Ground-state bootstrap of a soft mode with two components

On the whole of ℝ², with ħ = 1, H = ½(p_x² + p_y²) + V and
  V = −0.5(x² + y²) + (x² + y²)² + 0.25(x² + y²)³ + 3x − xy.
Bound the ground energy E₀ on both sides.

Bounds, including derived ones, are rounded outwards (lower ones down, upper ones up). Widths and growth factors come from the printed numbers, and keep two significant digits.

Expanded, V = 0.25x⁶ + 0.75x⁴y² + 0.75x²y⁴ + 0.25y⁶ + x⁴ + 2x²y² + y⁴ − 0.5x² − xy − 0.5y² + 3x. The partial derivatives of V are
  V_x = 1.5x⁵ + 3x³y² + 1.5xy⁴ + 4x³ + 4xy² − x − y + 3
  V_y = 1.5x⁴y + 3x²y³ + 1.5y⁵ + 4x²y + 4y³ − x − y
Stationarity, ⟨[H, O]⟩ = 0, gives
  O = xp_x: ⟨p_x²⟩ = 1.5⟨x⁶⟩ + 3⟨x⁴y²⟩ + 1.5⟨x²y⁴⟩ + 4⟨x⁴⟩ + 4⟨x²y²⟩ − ⟨x²⟩ − ⟨xy⟩ + 3⟨x⟩
  O = yp_y: ⟨p_y²⟩ = 1.5⟨x⁴y²⟩ + 3⟨x²y⁴⟩ + 1.5⟨y⁶⟩ + 4⟨x²y²⟩ + 4⟨y⁴⟩ − ⟨xy⟩ − ⟨y²⟩
  O = p_x: 1.5⟨x⁵⟩ + 3⟨x³y²⟩ + 1.5⟨xy⁴⟩ + 4⟨x³⟩ + 4⟨xy²⟩ − ⟨x⟩ − ⟨y⟩ + 3 = 0
  O = p_y: 1.5⟨x⁴y⟩ + 3⟨x²y³⟩ + 1.5⟨y⁵⟩ + 4⟨x²y⟩ + 4⟨y³⟩ − ⟨x⟩ − ⟨y⟩ = 0
So E₀ = ⟨ε⟩, with ε = x⁶ + 3x⁴y² + 3x²y⁴ + y⁶ + 3x⁴ + 6x²y² + 3y⁴ − x² − 2xy − y² + 4.5x.

Every state has ⟨O†O⟩ ≥ 0, and the ground state also has ⟨O†[H, O]⟩ ≥ 0, as O cannot lower its energy. For O = ∂_x + W, with a polynomial W, these are ⟨P⟩ ≥ 0 and ⟨N⟩ ≥ 0, where
  P = xV_x + W² − W_x, N = ½V_xx − 2WV_x + 0.5|∇W|², and likewise in the other variables.

From below:
  O = ∂_x + 1.55 + 1.65x − 0.171y − 0.414x² − 0.271xy − 0.283y² + 0.543x³ − 0.136x²y + 0.37xy² − 0.097y³: P₁ = 1.794849x⁶ − 0.147696x⁵y + 3.420316x⁴y² − 0.205982x³y³ + 1.663284x²y⁴ − 0.07178xy⁵ + 0.009409y⁶ − 0.449604x⁵ − 0.181698x⁴y − 0.539986x³y² − 0.043248x²y³ − 0.156846xy⁴ + 0.054902y⁵ + 5.963296x⁴ − 0.410118x³y + 5.575277x²y² − 0.293254xy³ + 0.113263y⁴ + 0.3171x³ − 1.174312x²y + 0.305782xy² − 0.203914y³ − 1.1899x² − 2.1324xy − 1.218059y² + 8.943x − 0.2591y + 0.7525
  O = ∂_y + 0.098 − 0.186x + 1.48y + 0.253x² − 0.041xy − 0.005y² + 0.189x³ + 0.832x²y + 0.136xy² + 0.655y³: P₂ = 0.035721x⁶ + 0.314496x⁵y + 2.243632x⁴y² + 0.473894x³y³ + 4.108416x²y⁴ + 0.17816xy⁵ + 1.929025y⁶ + 0.095634x⁵ + 0.405494x⁴y − 0.001298x³y² + 0.311958x²y³ − 0.05507xy⁴ − 0.00655y⁵ − 0.006299x⁴ + 0.22919x³y + 6.411279x²y² + 0.15931xy³ + 5.938825y⁴ − 0.057072x³ + 0.927204x²y − 0.092844xy² + 0.11358y³ − 0.747816x² − 1.830596xy − 0.77558y² + 0.004544x + 0.30008y − 1.470396
  ε − 0.5P₁ − 0.5P₂ = 0.084715x⁶ − 0.0834x⁵y + 0.168026x⁴y² − 0.133956x³y³ + 0.11415x²y⁴ − 0.05319xy⁵ + 0.030783y⁶ + 0.176985x⁵ − 0.111898x⁴y + 0.270642x³y² − 0.134355x²y³ + 0.105958xy⁴ − 0.024176y⁵ + 0.0215015x⁴ + 0.090464x³y + 0.006722x²y² + 0.066972xy³ − 0.026044y⁴ − 0.130014x³ + 0.123554x²y − 0.106469xy² + 0.045167y³ − 0.031142x² − 0.018502xy − 0.0031805y² + 0.026228x − 0.02049y + 0.358948
This is 0.35 plus a sum of squares, whose exact Gram matrix has size 10.
Hence E₀ ≥ 0.35.

From above:
  O = ∂_x + 3.5x − 0.1y + 0.2y² − 0.1x²y + 0.2y³: N₃ = 0.3x⁷y − 0.9x³y⁵ − 0.6xy⁷ − 0.6x⁵y² − 1.2x³y⁴ − 0.6xy⁶ − 10.5x⁶ + 1.1x⁵y − 21x⁴y² − 0.2x³y³ − 10.5x²y⁴ − 1.3xy⁵ − 1.6x³y² − 1.6xy⁴ − 24.245x⁴ + 0.6x³y − 23.74x²y² + 1.2xy³ + 1.33y⁴ + 0.56x²y + 0.4xy² − 0.56y³ + 13.01x² + 6.1xy + 0.62y² − 21x + 0.56y + 5.63
  O = ∂_y − 0.1x + 2.9y − 0.2xy + 0.1x³ − 0.2xy²: N₄ = −0.3x⁷y + 0.9x³y⁵ + 0.6xy⁷ + 0.6x⁵y² + 1.2x³y⁴ + 0.6xy⁶ − 0.5x⁵y − 8.7x⁴y² + 1.4x³y³ − 17.4x²y⁴ + 1.9xy⁵ − 8.7y⁶ + 1.6x³y² + 1.6xy⁴ + 0.995x⁴ + x³y − 19.08x²y² + 0.4xy³ − 19.43y⁴ − 0.38x²y − 0.4xy² + 0.04y³ + 1.79x² + 4.44xy + 11.84y² − 0.58x + 0.02y + 3.71
  −ε − 0.18N₃ − 0.18N₄ + 0.41V_x + 0.05V_y = 0.89x⁶ − 0.108x⁵y + 2.346x⁴y² − 0.216x³y³ + 2.022x²y⁴ − 0.108xy⁵ + 0.566y⁶ + 0.615x⁵ + 0.075x⁴y + 1.23x³y² + 0.15x²y³ + 0.615xy⁴ + 0.075y⁵ + 1.185x⁴ − 0.288x³y + 1.7076x²y² − 0.288xy³ + 0.258y⁴ + 1.64x³ + 0.1676x²y + 1.64xy² + 0.2936y³ − 1.664x² + 0.1028xy − 1.2428y² − 1.0756x − 0.5644y − 0.4512
This is −1.34 plus a sum of squares, whose exact Gram matrix has size 9.
Hence E₀ ≤ 1.34.

Give weight 1 to x and y and weight 3 to each momentum. Both conditions, for all O up to a total weight, and stationarity, for products of two such O, form a semidefinite program in the moments. Its least and greatest ⟨H⟩ bound E₀, and its duals are checked exactly. The width between the bounds is relative to the zero-point energy, E₀ − min V ≈ 2.80.

constraints | free moments | lower | upper | width | seconds
⟨V⟩ with position moments only | 27 | −2.4340 | none | — | 0.01
weight 3, without ⟨O†[H, O]⟩ ≥ 0 | 24 | 0.3559 | none | — | 0.02
weight 3 (12 operators) | 33 | 0.3559 | 0.85 | 0.18 | 0.05
weight 4 (21 operators) | 60 | 0.36236 | 0.36395 | 5.7×10⁻⁴ | 0.2
weight 5 (33 operators) | 94 | 0.363242 | 0.363281 | 1.4×10⁻⁵ | 0.9
weight 6 (51 operators) | 126 | 0.36325805 | 0.36325812 | 2.5×10⁻⁸ | 4

Trial states give E₀ ≤ 0.394 (Hartree product) and E₀ ≤ 0.36325808 (44 oscillator states a variable). The bootstrap's upper bound passes the first at weight 4.

With constraints left out at weight 4, each bound's distance from the opposite end of the best interval, [0.36325805, 0.36325808], grows by the factor in brackets:

restriction | lower | upper
momenta appear in no product | 0.3579 (×6.0) | 0.75 (×560)
⟨O†O⟩ only without momenta | −0.66 (×1100) | 0.453 (×130)
⟨O†[H, O]⟩ ≥ 0 only to weight 3, stationarity kept | 0.3615 (×2.0) | 0.3646 (×1.9)
no O of weight 4 acts on x | 0.3563 (×7.7) | 0.69 (×470)
no O of weight 4 acts on y | 0.3570 (×7.0) | 0.63 (×390)

The same constraints bound other means. The further columns are uncertified.

mean of | certified at weight 4 | a loose optimum at weight 3, without ⟨O†[H, O]⟩ ≥ 0 | Hartree product state
x | [−0.5894, −0.5878] | −0.59 | −0.59
y | [−0.09818, −0.09781] | −0.098 | −0.10
x² | [0.5195, 0.5207] | 0.52 | 0.51
y² | [0.22583, 0.22642] | 0.23 | 0.22
xy | [0.06402, 0.06462] | 0.066 | 0.060
x⁴ | [0.5160, 0.5194] | 0.53 | 0.51
p_x² | [1.5491, 1.5542] | 1.54 | 1.56

The covariance of x and y is in [0.00615, 0.00713], so they are correlated. The variance of x is at least 0.172, so the dipole sum rule makes its polarizability at least 4 × 0.172² ≥ 0.118. The harmonic approximation min V + ½Σω, with min V ≈ −2.434 and ω ≈ 2.01, 3.83, gives 0.486, which is provably too high.